Boundary terms in a cluster bound for the Kondo lattice model on the two-leg ladder at n = 1

Spin-½ electrons move on an infinite one-dimensional lattice with sites A and B in each cell. Each site i also has a localized spin ½, labelled i′. Each cell's bonds, with the far end's cell offset in brackets, are of two types:
  α (legs): A–A(1), B–B(1), with t = 1
  β (rungs): A–B, with t = 0.5
Each site has three bonds.

  H = −Σ_bonds t T_ij + Σ_sites J_K S_i·S_i′,

with T_ij = Σ_σ (c†_iσ c_jσ + h.c.) and S_i the spin at i. Here J_K = 2. There is n = 1 electron per site, and e is the ground-state energy per site.

Take the cluster A0 A1 B1 A2, with sites numbered 1 to 4 in that order. Sites are named by position, so B1 is site B of cell 1. Which equalities between the means of equivalent operators raise its lower bound on e most, once the weights of H's own terms are optimized?

Bounds are rounded outwards (lower ones down, upper ones up). Gaps and percentages come from the printed numbers.

Averaging a ground state over the lattice's symmetries keeps its energy and gives equivalent terms equal means. All sites are equivalent. So if a cluster operator h has the same total coefficient, for each type of term, as one cell of H, then 2e = ⟨h⟩, which is at least the lowest level λ of h over all sectors of particle number and Sᶻ. Particle–hole symmetry makes a chemical potential unnecessary. A cluster's means refer to the lowest state of h, or to a mixture if there are several. The cluster has the bonds α 12 24, β 23. Equal weights give
  h = −(T_12 + T_24) − 0.5 T_23 + (S_1·S_1′ + S_2·S_2′ + S_3·S_3′ + S_4·S_4′),
and e ≥ −2.2560. The largest sector has 346 states. Some of the means that should agree are (uncertified)
  S_1·S_1′ −0.481, S_2·S_2′ −0.243, S_3·S_3′ −0.702.
The optimized weights round to
  h = −2(T_12 + T_24)/2 − 0.5 T_23 + 0.11(S_1·S_1′ + S_4·S_4′)/2 + 3.89 S_2·S_2′.
With 0, 1, 2, … electrons the lowest levels are about 0.00, −3.55, −3.858, −3.890, −3.891, −3.890, −3.858, −3.55, 0.00. The proved minimum gives e ≥ −3.8908/2 = −1.9454.

Upper bounds come from trial states. Uncorrelated sites, filled at random so as to minimize just the on-site terms, have energy −1.5. A Fermi sea among frozen local spins (hardly any net spin) gives e ≤ −1.4443. Matrix-product states of bond dimension 16, 40 and 100 give e ≤ −1.8153, −1.8725 and −1.8836. A gap is the distance from a lower bound to −1.8836, relative to the energy −1.5 + 1.8836 = 0.3836 gained over the uncorrelated sites.

If operators F and G are equivalent in the lattice, a multiple of F − G may be added to h, and the best one forces ⟨F⟩ = ⟨G⟩. Below, operators are averaged over the permutations generated by (1 4). We write q_i = n_i − 1, X_ij = Σ_σ (c†_iσ c_jσ + h.c.)(n_i,−σ − ½) and S_ij = ½ c†_i σ c_j + h.c. (σ being the Pauli matrices). For the five types of operator whose means disagree most, among simple ones on up to three orbitals, imposing just the most violated relation gives
  q_2² − q_3², with mean 0.168: e ≥ −1.9453;
  q_3² S_2·S_2′ − q_2² S_3·S_3′, with mean 0.093: e ≥ −1.9453;
  X_31 − X_13, with mean 0.082: e ≥ −1.9453;
  q_1² S_2·S_2′ − q_2² S_1·S_1′, with mean 0.068: e ≥ −1.9405;
  S_3′·S_13 − S_1′·S_13, with mean 0.064: e ≥ −1.9454.
Each step below makes such trials and keeps the best, reoptimizing all coefficients. An arrow is a translation, and ~ another symmetry.
step | F | G | their sites | ⟨F⟩, ⟨G⟩ before | both after | lower bound | its rise as a share of the starting gap
1 | q_1² S_2·S_2′ | q_2² S_1·S_1′ | A0 A1 ~ A1 A0 | −0.012, −0.080 | −0.084 | −1.9405 | 7.9%
2 | S_1·S_3′ | S_1′·S_3 | A0 B1 ~ A0 B1 | −0.044, −0.159 | −0.036 | −1.9388 | 2.8%
3 | X_31 | X_13 | B1 A0 ~ A0 B1 | 0.103, −0.010 | 0.028 | −1.9387 | 0.2%
4 | q_2² S_2′·S_3 | q_3² S_2·S_3′ | A1 B1 ~ B1 A1 | 0.014, −0.005 | 0.013 | −1.9384 | 0.5%
5 | q_2² S_1·S_2′ | q_1² S_1′·S_2 | A1 A0 ~ A0 A1 | 0.009, −0.010 | −0.001 | −1.9335 | 7.9%
6 | q_2² S_2′·S_3′ | q_3² S_2′·S_3′ | A1 B1 ~ B1 A1 | −0.040, −0.049 | −0.040 | −1.9332 | 0.5%
7 | S_1′·S_2 | S_1·S_2′ | A0 A1 ~ A0 A1 | 0.079, 0.072 | 0.082 | −1.9323 | 1.5%
8 | q_2² S_1′·S_2′ | q_1² S_1′·S_2′ | A1 A0 ~ A0 A1 | −0.090, −0.094 | −0.090 | −1.9320 | 0.5%
9 | S_2·S_3′ | S_2′·S_3 | A1 B1 ~ A1 B1 | 0.039, 0.035 | 0.037 | −1.9319 | 0.2%

At step 5 the largest mismatch, 0.050 between q_3² and q_2², would have gained 0.0002, against 0.0049 for the one kept.

Optimizing the weights of H's terms imposes 2 relations and gives −1.9454. Whole families (on any orbitals, primed or not) add to that:
family | more relations | lower bound | share of that gap closed
+ q_k² S_i·S_j | 9 | −1.9339 | 19%
+ S_i·S_j | 3 | −1.9384 | 11%
+ q_i² | 2 | −1.9408 | 7.4%
+ X_ij | 1 | −1.9453 | 0.2%
+ the families on up to two orbitals together | 6 | −1.9363 | 15%
+ the families on up to three orbitals together | 16 | −1.9314 | 23%
The single families' largest mismatches at the optimized weights are q_3² S_2·S_2′ −0.024 against q_2² S_3·S_3′ −0.117; S_2′·S_3 0.089 against S_2·S_3′ 0.035; q_2² 0.250 against q_3² 0.082; X_31 0.087 against X_13 0.005.
The family S_k·S_ij, with one relation, gains next to nothing alone and has no row. The last row took 0.4 s from a warm start, and the nine chosen relations reach 96% of its gain over their starting point.

The gap 0.0478 of the best bound splits among the terms of H by the difference of their uncertified means:
term | coefficient per site | mean in the bound | in the best trial state | part of the gap
S_i·S_i′ | 2 | −0.4929 | −0.5657 | −0.146
T_ij on α bonds | −1 | 0.8404 | 0.6867 | 0.154
T_ij on β bonds | −0.25 | 0.4210 | 0.2625 | 0.040

Result: −1.9314 ≤ e ≤ −1.8836, a gap of 12%. The lower bound comes from adding the families on up to three orbitals together, by a separate certificate that is not shown.